Contact wells on a line

(a) A particle on the line has H = −d²/dx² − Σgᵢδ(x − xᵢ) (ħ²/2m = 1), with g = (1, 1/2, 1/2, −2) at the points 0, 1, 2, 3. Enclose the lowest energy E₀.
(b) As in (a), with g = (1, 1/2, 3/2, −2).
(c) As in (a), with g = (1, 1/2, 3, −2).

Bounds are rounded outwards (lower ones down, upper ones up). Gaps and percentages come from the rounded numbers as printed.

(a) At fixed values v on the wells, the least ∫(ψ′² + κ²ψ²) is κv·Mv. A stretch of length L adds coth κL to M's diagonal at both ends and −1/sinh κL between them, and a half-line adds 1. So E₀ ≥ −κ² exactly when κM − diag g ≥ 0, and as no off-diagonal entry is positive it is enough that κ(Mv)ᵢ ≥ gᵢvᵢ for one positive v. Rational e^κ makes M rational.

κ = ln(5/2) gives (coth, 1/sinh) = (29/21, 20/21) for L = 1. With v = (1, 1, 1, 1),
  (10/7) ln(5/2) ≥ 1, as (Mv)₁ = 50/21 − 20/21 = 10/7
  (6/7) ln(5/2) ≥ 1/2, as (Mv)₂ = −20/21 + 58/21 − 20/21 = 6/7
  (6/7) ln(5/2) ≥ 1/2, as (Mv)₃ = −20/21 + 58/21 − 20/21 = 6/7
  (10/7) ln(5/2) ≥ −2, as (Mv)₄ = −20/21 + 50/21 = 10/7
so E₀ ≥ −ln²(5/2) > −0.840.

κ = ln 2 gives (coth, 1/sinh) = (5/3, 4/3) for L = 1. With v = (7, 6, 4, 1),
  (32/3) ln 2 ≥ 7, as (Mv)₁ = 56/3 − 8 = 32/3
  (16/3) ln 2 ≥ 3, as (Mv)₂ = −28/3 + 20 − 16/3 = 16/3
  4 ln 2 ≥ 2, as (Mv)₃ = −8 + 40/3 − 4/3 = 4
  −(8/3) ln 2 ≥ −2, as (Mv)₄ = −16/3 + 8/3 = −8/3
so E₀ ≥ −ln²2 > −0.481.

κ = ln(9/5) gives (coth, 1/sinh) = (53/28, 45/28) for L = 1. Then v = (3, 2, 1, 0) has Mv = (153/28, 8/7, 4/7, −45/28), and κv·Mv = (459/28 + 16/7 + 4/7) ln(9/5) < 9 + 2 + 1/2 = Σgv². So E₀ ≤ −ln²(9/5) < −0.345.

So −0.481 ≤ E₀ ≤ −0.345, a gap of 35% of |E₀|. Numerically (uncertified) E₀ ≈ −0.3889. On the same scale the lower bounds −0.840 and −0.481 miss it by 116% and 24%, and the upper by 11%.

(b) κ = ln 4 gives (coth, 1/sinh) = (17/15, 8/15) for L = 1. With v = (1, 1, 1, 1),
  (8/5) ln 4 ≥ 1, as (Mv)₁ = 32/15 − 8/15 = 8/5
  (6/5) ln 4 ≥ 1/2, as (Mv)₂ = −8/15 + 34/15 − 8/15 = 6/5
  (6/5) ln 4 ≥ 3/2, as (Mv)₃ = −8/15 + 34/15 − 8/15 = 6/5
  (8/5) ln 4 ≥ −2, as (Mv)₄ = −8/15 + 32/15 = 8/5
so E₀ ≥ −ln²4 > −1.922.

κ = ln(7/3) gives (coth, 1/sinh) = (29/20, 21/20) for L = 1. With v = (6, 7, 9, 2),
  (147/20) ln(7/3) ≥ 6, as (Mv)₁ = 147/10 − 147/20 = 147/20
  (91/20) ln(7/3) ≥ 7/2, as (Mv)₂ = −63/10 + 203/10 − 189/20 = 91/20
  (333/20) ln(7/3) ≥ 27/2, as (Mv)₃ = −147/20 + 261/10 − 21/10 = 333/20
  −(91/20) ln(7/3) ≥ −4, as (Mv)₄ = −189/20 + 49/10 = −91/20
so E₀ ≥ −ln²(7/3) > −0.718.

κ = ln(11/5) gives (coth, 1/sinh) = (73/48, 55/48) for L = 1. Then v = (3, 3, 4, 1) has Mv = (33/8, 53/48, 91/12, −33/16), and κv·Mv = (99/8 + 53/16 + 91/3 − 33/16) ln(11/5) < 9 + 9/2 + 24 − 2 = Σgv². So E₀ ≤ −ln²(11/5) < −0.621.

So −0.718 ≤ E₀ ≤ −0.621, a gap of 15% of |E₀|. Numerically (uncertified) E₀ ≈ −0.6547. On the same scale the lower bounds −1.922 and −0.718 miss it by 194% and 9.7%, and the upper by 5.1%.

(c) κ = ln 8 gives (coth, 1/sinh) = (65/63, 16/63) for L = 1. With v = (1, 1, 1, 1),
  (16/9) ln 8 ≥ 1, as (Mv)₁ = 128/63 − 16/63 = 16/9
  (14/9) ln 8 ≥ 1/2, as (Mv)₂ = −16/63 + 130/63 − 16/63 = 14/9
  (14/9) ln 8 ≥ 3, as (Mv)₃ = −16/63 + 130/63 − 16/63 = 14/9
  (16/9) ln 8 ≥ −2, as (Mv)₄ = −16/63 + 128/63 = 16/9
so E₀ ≥ −ln²8 > −4.325.

κ = ln(9/2) gives (coth, 1/sinh) = (85/77, 36/77) for L = 1. With v = (1, 2, 7, 1),
  (90/77) ln(9/2) ≥ 1, as (Mv)₁ = 162/77 − 72/77 = 90/77
  (52/77) ln(9/2) ≥ 1, as (Mv)₂ = −36/77 + 340/77 − 36/11 = 52/77
  (1082/77) ln(9/2) ≥ 21, as (Mv)₃ = −72/77 + 170/11 − 36/77 = 1082/77
  −(90/77) ln(9/2) ≥ −2, as (Mv)₄ = −36/11 + 162/77 = −90/77
so E₀ ≥ −ln²(9/2) > −2.263.

κ = ln 4 gives (coth, 1/sinh) = (17/15, 8/15) for L = 1. Then v = (0, 1, 3, 0) has Mv = (−8/15, 2/3, 94/15, −8/5), and κv·Mv = (2/3 + 94/5) ln 4 < 1/2 + 27 = Σgv². So E₀ ≤ −ln²4 < −1.921.

So −2.263 ≤ E₀ ≤ −1.921, a gap of 15% of |E₀|. Numerically (uncertified) E₀ ≈ −2.2106. On the same scale the lower bounds −4.325 and −2.263 miss it by 96% and 2.4%, and the upper by 13%.